Free energy of the three-species Widom–Rowlinson gas on the square-centred square–octagon lattice

The infinite square-centred square–octagon lattice has sites A to E in each cell (x,y). The bonds are A–B, A–C, A–D, A–E(0,−1), B–C, B–D(−1,0), B–E, C–D, C–E, D–E and their translates, where a bare letter means cell 0. Each site is empty (0, with n = 0) or holds a particle a, b or c (n = 1). cᵢⱼ is 1 for two particles of different species and otherwise 0. The Boltzmann weight has a factor (1 − cᵢⱼ) for each bond and 3^nᵢ for each site. Z sums these weights on a box of N sites with free boundaries. Bound p = lim (ln Z)/N, which is −βf per site.

Bounds are rounded outwards (lower ones down, upper ones up). Gaps and percentages come from the printed numbers.

Give the states 0, a, b, c independent probabilities (1/4, 3/4, 0, 0) on every site, which breaks no exclusion. By Gibbs–Bogoliubov, p is at least any state's entropy plus its mean log weight, here 0.5623 + (3/4) ln 3, so p ≥ 1.3862.

Order the sites by y, then x, then letter, and write the weight as a product of one factor W per site, which depends on that site and on a few earlier ones, its shield. Summing over the last site turns its W into a number R(shield), and so on backwards, so each site multiplies Z by between min R and max R. Moving a positive factor from some sites in one W to their translates in another leaves p unchanged, and can make R more even. Each site is numbered 0, and its shield 1, 2, … is the first k of its list, but always includes those before the semicolon, with which it interacts.
A: E(0,−1); D(−1,0), E(1,−1), E(−1,0), E(2,−1), E(3,−1)
B: A, D(−1,0); E(1,−1), E(−1,0), E(2,−1), E(−2,0)
C: B, A; E(1,−1), E(−1,0), E(2,−1), E(−2,0)
D: C, A; B, E(1,−1), E(2,−1), E(−1,0)
E: D, C, B; E(−1,0), E(−2,0), E(1,−1)
Shield states are listed up to permuting the species. States that break an exclusion within the shield cannot occur, and are left out.

With nothing moved, only the sites that interact with site 0 matter.
A: W = (1 − c₀₁) · 3^n₀, so R(0) = 1 + 3×3 = 10, R(a) = 1 + 3 = 4.
B: W = (1 − c₀₁)(1 − c₀₂) · 3^n₀, so R(00) = 1 + 3×3 = 10, R(0a) = R(a0) = R(aa) = 1 + 3 = 4, R(ab) = 1.
C: With the exclusion already obeyed on 1–2, W = (1 − c₀₁)(1 − c₀₂) · 3^n₀, so R(00) = 1 + 3×3 = 10, R(0a) = R(a0) = R(aa) = 1 + 3 = 4.
D: With the exclusion already obeyed on 1–2, W = (1 − c₀₁)(1 − c₀₂) · 3^n₀, so R(00) = 1 + 3×3 = 10, R(0a) = R(a0) = R(aa) = 1 + 3 = 4.
E: With the exclusion already obeyed on 1–2 and 2–3, W = (1 − c₀₁)(1 − c₀₂)(1 − c₀₃) · 3^n₀, so R(000) = 1 + 3×3 = 10, R(a0b) = 1, and otherwise R = 4.
Hence 4 × 1 × 4 × 4 × 1 ≤ e^(5p) ≤ 10 × 10 × 10 × 10 × 10, and 0.831 ≤ p ≤ 2.303.

At k = 1, move factors from 1 of A to 0 of E; 2 of B to 0 of D; 1 of C to 0 of B; 2 of D to 0 of A; 1 of D to 0 of C; 3 of E to 0 of B; 1,2 of C to 0,1 of B and 1,2 of D to 0,2 of C.
A: W = (1 − c₀₁) · 3^n₀ · 2^n₁ · (2/5)^n₀, so R(0) = 1 + 3×6/5 = 23/5, R(a) = 2 + 12/5 = 22/5.
B: W = (1 − c₀₁)(1 − c₀₂) · 3^n₀ · (4/3)^n₂ · (1/2)^n₀ · (2/5)^n₀ · (7/4)^(n₀n₁), so R(00) = 1 + 3×3/5 = 14/5, R(0a) = 4/3 + 4/5 = 32/15, R(a0) = 1 + 21/20 = 41/20, R(aa) = 4/3 + 7/5 = 41/15, R(ab) = 4/3.
C: With the exclusion already obeyed on 1–2, W = (1 − c₀₁)(1 − c₀₂) · 3^n₀ · 2^n₁ · (2/5)^(n₀ − n₀n₂) · (4/7)^(n₁n₂), so R(00) = 1 + 3×6/5 = 23/5, R(0a) = 1 + 3 = 4, R(a0) = 2 + 12/5 = 22/5, R(aa) = 8/7 + 24/7 = 32/7.
D: With the exclusion already obeyed on 1–2, W = (1 − c₀₁)(1 − c₀₂) · 3^n₀ · (3/4)^n₀ · (5/2)^(n₁ − n₁n₂ + n₂), so R(00) = 1 + 3×9/4 = 31/4, R(0a) = R(a0) = R(aa) = 5/2 + 45/8 = 65/8.
E: With the exclusion already obeyed on 1–2 and 2–3, W = (1 − c₀₁)(1 − c₀₂)(1 − c₀₃) · 3^n₀ · (1/2)^n₀ · (5/2)^n₃, so R(000) = 1 + 3×3/2 = 11/2, R(0a0) = R(a00) = R(a0b) = R(aa0) = 1 + 3/2 = 5/2, and otherwise R = 25/4.
Hence 22/5 × 4/3 × 4 × 31/4 × 5/2 ≤ e^(5p) ≤ 23/5 × 14/5 × 23/5 × 65/8 × 25/4, and 1.223 ≤ p ≤ 1.602.

Next, arbitrary moved factors are optimized for each side separately, the lower one by a local search. The upper bound is then the Markov entropy decomposition, which replaces the entropy per site by that of a site given its shield. Gaps are relative to Δ ≈ 1.43, the midpoint of the best bounds.
k | shield states | p ≥ | p ≤ | gap/Δ | time
1 | 24 | 1.395 | 1.533 | 9.7% | 0.2 s
2 | 27 | 1.402 | 1.493 | 6.4% | 0.2 s
3 | 58 | 1.406 | 1.476 | 4.9% | 0.2 s
4 | 155 | 1.421 | 1.448 | 1.9% | 0.4 s
5 | 535 | 1.425 | 1.441 | 1.1% | 2 s
6 | 1,975 | 1.4277 | 1.4377 | 0.70% | 3 s

The Bethe approximation, 1.3937, lies 2.4% of Δ below the best lower bound. At k = 5, the upper bound is 2.303 with nothing moved, 1.642 with one-site factors, 1.469 with pairs, 1.442 with triples and 1.441 with four-site factors, as with all factors.

The local distribution that attains the k = 6 upper bound has, uncertified, ⟨nᵢ⟩ = 0.652, against 0.750 in the product state. With the weight 3^(nᵢ) changed to w^(nᵢ), the bounds on p are these.
w | product state ≥ | k = 5 ≥ | k = 5 ≤
3/2 | 0.916 | 1.0409 | 1.0427
2 | 1.098 | 1.1906 | 1.1951
5/2 | 1.252 | 1.3165 | 1.3255
3 | 1.386 | 1.425 | 1.441
4 | 1.609 | 1.616 | 1.641
5 | 1.791 | 1.794 | 1.811
8 | 2.197 | 2.1975 | 2.2027